Driven two-mode Jaynes–Cummings model with a Stark term and a Kerr term: bounds on ⟨a†²a²⟩

A doublet (σz = ±1, σ₊ = σ₋† = |↑⟩⟨↓|) couples to untruncated oscillators a and b. In units of a's quantum,
H = a†a + b†b + σz + 0.5σz a†a + 0.2a†²a² + 0.4(abσ₊ + a†b†σ₋) + 1.5(σ₊ + σ₋).
Enclose ⟨a†²a²⟩ in the lowest of the states that H connects to |0,0,↓⟩ (no quanta in a, none in b).

Bounds are rounded outwards (lower ones down, upper ones up), and pivots are rounded down. Widths come from the printed numbers.

abσ₊ annihilates |0,0,↓⟩, and σ₊ and a†b†σ₋ alternately generate |0,0,↓⟩, |0,0,↑⟩, |1,1,↓⟩, |1,1,↑⟩, |2,2,↓⟩, …. In this chain d(n) = ⟨n|H|n⟩ and β(n) = ⟨n−1|H|n⟩², counting sites from 0.
|j,j,↓⟩: d(2j) = j + j − 1 − 0.5j + 0.2j(j−1) = 0.2j² + 1.3j − 1, β(2j) = 0.16j².
|j,j,↑⟩: d(2j+1) = j + j + 1 + 0.5j + 0.2j(j−1) = 0.2j² + 2.3j + 1, β(2j+1) = 2.25.
Thus d = −1, 1, 0.5, 3.5, 2.4, 6.4, 4.7, 9.7, … and β = 0, 2.25, 0.16, 2.25, 0.64, 2.25, 1.44, 2.25, ….

The lowest state is a trial state for H + εa†²a², whose lowest level therefore obeys E(ε) ≤ E(0) + ε⟨a†²a²⟩. So E(0) is needed from above, and E(±ε) from below. The state ψ = (100, −55, 12, −3) has Σψ² = 13178 and Σdψ² = −10000 + 3025 + 72 + 31.5 = −6871.5, and the links subtract 2(5500√2.25 + 660√0.16 + 36√2.25) ≥ 17136, so ⟨H⟩ ≤ (−6871.5 − 17136)/13178 ≤ −1.8217. Its own value of a†²a², (0)/13178 ≈ 0, is no bound.

For ε = 0.05, d(2j) = 0.25j² + 1.25j − 1 and d(2j+1) = 0.25j² + 2.25j + 1. For any weight q > 0, a link can lower the energy by at most qψ(n)² + (β/q)ψ(n−1)², by a completed square. So H ≥ diag R, with R(n) = d(n) − q(n) − β(n+1)/q(n+1) and q(0) = 0. The weights q(2j) = 1.6j and q(2j+1) = 5 give
R(2j) = 0.25j² + 1.25j − 1 − 1.6j − 0.45 = 0.25j² − 0.35j − 1.45,
R(2j+1) = 0.25j² + 2.25j + 1 − 5 − 0.1(j+1) = 0.25j² + 2.15j − 4.1.
Beyond site 3, R(n) ≥ R(4) = −1.15 ≥ x = −1.8222, so there the pivots of H − x, eliminated inwards by p(n) = d(n) − x − β(n+1)/p(n+1), are at least q(n). From q(4) = 3.2, rounding down:
p(3): 5.3222 − 0.64/3.2 → 5.1222
p(2): 2.3222 − 2.25/5.1222 → 1.8829
p(1): 2.8222 − 0.16/1.8829 → 2.7372
p(0): 0.8222 − 2.25/2.7372 → 0.0001
All are positive, so E(0.05) ≥ −1.8222.

For ε = −0.05, d(2j) = 0.15j² + 1.35j − 1 and d(2j+1) = 0.15j² + 2.35j + 1. The same q gives R(2j) = 0.15j² − 0.25j − 1.45 and R(2j+1) = 0.15j² + 2.25j − 4.1. Beyond site 3, R(n) ≥ R(4) = −1.35 ≥ x = −1.8222, and from q(4) = 3.2:
p(3): 5.3222 − 0.64/3.2 → 5.1222
p(2): 2.3222 − 2.25/5.1222 → 1.8829
p(1): 2.8222 − 0.16/1.8829 → 2.7372
p(0): 0.8222 − 2.25/2.7372 → 0.0001
So E(−0.05) ≥ −1.8222.

Hence ⟨a†²a²⟩ ≥ (−1.8222 + 1.8217)/0.05 = −0.01 (which is trivial) and ⟨a†²a²⟩ ≤ (−1.8217 + 1.8222)/0.05 = 0.01. With more digits in the energies, and ⟨a†²a²⟩ ≈ 7.44e-5 as the scale:
last site kept | ε | lower | upper | width/⟨a†²a²⟩
1 | ±0.1 | −0.23 | 0.23 | 6183
1 | ±0.01 | −2.28 | 2.28 | 61290
1 | ±0.001 | −22.8 | 22.8 | 612903
3 | ±0.1 | −0.0017 | 0.0017 | 46
3 | ±0.01 | −0.017 | 0.017 | 457
3 | ±0.001 | −0.17 | 0.17 | 4570
7 | ±0.1 | 0.0000704 | 0.0000789 | 0.11
7 | ±0.01 | 0.00007391 | 0.00007484 | 0.013
7 | ±0.001 | 0.0000739 | 0.0000749 | 0.013

The curvature −E″(0) ≈ 8.4e-5 adds about 8.4e-5|ε| to the width at small ε, while errors in the energies are divided by |ε|. From the row with last site 7 and ε = ±0.01, 0.00007391 ≤ ⟨a†²a²⟩ ≤ 0.00007484.